Ground-state bootstrap of a soft mode with three components

On the whole of ℝ³, with ħ = 1, H = ½(p_x² + p_y² + p_z²) + V and
  V = −0.25(x² + y² + z²) + 0.5(x² + y² + z²)² − 2x².
Bound the ground energy E₀ on both sides.

Bounds, including derived ones, are rounded outwards (lower ones down, upper ones up). Widths, growth factors and percentages come from the printed numbers.

Expanded, V = 0.5x⁴ + x²y² + x²z² + 0.5y⁴ + y²z² + 0.5z⁴ − 2.25x² − 0.25y² − 0.25z². The ground state is invariant under z → −z, y → −y, x → −x and (y, z) → (z, y). The partial derivatives of V are
  V_x = 2x³ + 2xy² + 2xz² − 4.5x
  V_y = 2x²y + 2y³ + 2yz² − 0.5y
  V_z = 2x²z + 2y²z + 2z³ − 0.5z
Stationarity, ⟨[H, O]⟩ = 0, gives
  O = xp_x: ⟨p_x²⟩ = 2⟨x⁴⟩ + 2⟨x²y²⟩ + 2⟨x²z²⟩ − 4.5⟨x²⟩
  O = yp_y: ⟨p_y²⟩ = 2⟨x²y²⟩ + 2⟨y⁴⟩ + 2⟨y²z²⟩ − 0.5⟨y²⟩
So E₀ = ⟨ε⟩, with ε = 1.5x⁴ + 3x²y² + 3x²z² + 1.5y⁴ + 3y²z² + 1.5z⁴ − 4.5x² − 0.5y² − 0.5z².

Every state has ⟨O†O⟩ ≥ 0, and the ground state also has ⟨O†[H, O]⟩ ≥ 0, as O cannot lower its energy. For O = ∂_x + W, with a polynomial W, these are ⟨P⟩ ≥ 0 and ⟨N⟩ ≥ 0, where
  P = xV_x + W² − W_x, N = ½V_xx − 2WV_x + 0.5|∇W|², and likewise in the other variables.

From below:
  O = ∂_x + 0.3x: P₁ = 2x⁴ + 2x²y² + 2x²z² − 4.41x² − 0.3
  O = ∂_y + 2y: P₂ = 2x²y² + 2y⁴ + 2y²z² + 3.5y² − 2
  O = ∂_z + 2z: P₃ = 2x²z² + 2y²z² + 2z⁴ + 3.5z² − 2
  ε − 0.5P₁ − 0.5P₂ − 0.5P₃ = 0.5x⁴ + x²y² + x²z² + 0.5y⁴ + y²z² + 0.5z⁴ − 2.295x² − 2.25y² − 2.25z² + 2.15
This equals −0.52 + 0.02x²y² + 0.02x²z² + vᵀGv, where the positive pivots of G's Gaussian elimination show that it is a sum of squares:
  v = (y² + z², x², 1), G = [0.5, 0.49, −1.125; 0.49, 0.5, −1.1475; −1.125, −1.1475, 2.67], pivots ≈ 0.50, 0.020, 0.036
Hence E₀ ≥ −0.52.

From above:
  O = ∂_x + 1.2x: N₄ = −4.8x⁴ − 4.8x²y² − 4.8x²z² + 13.8x² + y² + z² − 1.53
  O = ∂_y + 2.2y: N₅ = −8.8x²y² − 8.8y⁴ − 8.8y²z² + x² + 5.2y² + z² + 2.17
  O = ∂_z + 2.2z: N₆ = −8.8x²z² − 8.8y²z² − 8.8z⁴ + x² + y² + 5.2z² + 2.17
  −ε − 0.34N₄ − 0.23N₅ − 0.23N₆ = 0.132x⁴ + 0.656x²y² + 0.656x²z² + 0.524y⁴ + 1.048y²z² + 0.524z⁴ − 0.652x² − 1.266y² − 1.266z² − 0.478
This equals −1.3 + 0.136x²y² + 0.136x²z² + vᵀGv:
  v = (y² + z², x², 1), G = [0.524, 0.26, −0.633; 0.26, 0.132, −0.326; −0.633, −0.326, 0.822], pivots ≈ 0.52, 0.0030, 0.0099
Hence E₀ ≤ 1.3.

Give weight 1 to x, y and z and weight 2 to each momentum. Both conditions, for all O up to a total weight, and stationarity, for products of two such O, form a semidefinite program in the moments. Its least and greatest ⟨H⟩ bound E₀, and its duals are checked exactly. The width between the bounds is relative to the zero-point energy, E₀ − min V ≈ 3.07.

constraints | free moments | lower | upper | width | seconds
⟨V⟩ with position moments only | 6 | −2.5313 | none | — | 0.02
weight 2, without ⟨O†[H, O]⟩ ≥ 0 | 6 | −0.47 | none | — | 0.03
weight 2 (13 operators) | 6 | −0.47 | 1.25 | 0.56 | 0.04
weight 3 (32 operators) | 14 | 0.458 | 0.87 | 0.13 | 0.1
weight 4 (71 operators) | 27 | 0.5333 | 0.65 | 0.038 | 0.3
weight 5 (140 operators) | 49 | 0.534975 | 0.5362 | 4.0×10⁻⁴ | 1
weight 6 (259 operators) | 81 | 0.5349938 | 0.5349968 | 9.8×10⁻⁷ | 7

Trial states give E₀ ≤ 0.574 (Hartree product) and E₀ ≤ 0.5349957 (34 oscillator states a variable). The bootstrap's upper bound passes the first at weight 5.

With constraints left out at weight 5, each bound's distance from the opposite end of the best interval, [0.5349938, 0.5349957], grows by the factor in brackets:

restriction | lower | upper
no product of two momenta | 0.5337 (×63) | 0.628 (×77)
no O above weight 2 mixes three variables | 0.534955 (×2.0) | 0.5442 (×7.6)
⟨O†O⟩ only without momenta | 0.53473 (×13) | 0.570 (×29)
no O of weight 5 acts on x | 0.5335 (×72) | 0.64 (×87)
no O of weight 5 acts on y or z | 0.53409 (×44) | 0.602 (×56)

The same constraints bound other means. The further columns are uncertified.

mean of | certified at weight 5 | a loose optimum at weight 2, without ⟨O†[H, O]⟩ ≥ 0 | Hartree product state
x² | [1.1032, 1.1047] | 1.79 | 1.09
y² | [0.27034, 0.27043] | 0.25 | 0.26
x²y² | [0.26147, 0.26174] | 0.13 | 0.28
y²z² | [0.07035, 0.07039] | 0.11 | 0.068
x⁴ | [2.2378, 2.2417] | 3.84 | 2.15
p_x² | [0.5568, 0.5597] | 0.14 | 0.56

The covariance of x² and y² is in [−0.03728, −0.03649], so they are anticorrelated. The variance of x is at least 1.103, so the dipole sum rule makes its polarizability at least 4 × 1.103² ≥ 4.866. A Gaussian with variances 0.25, 0.25 and 0.25, centred at (−1, 0, 0), gives E₀ ≤ 0.782, above the best upper bound by 8.0% of the zero-point energy.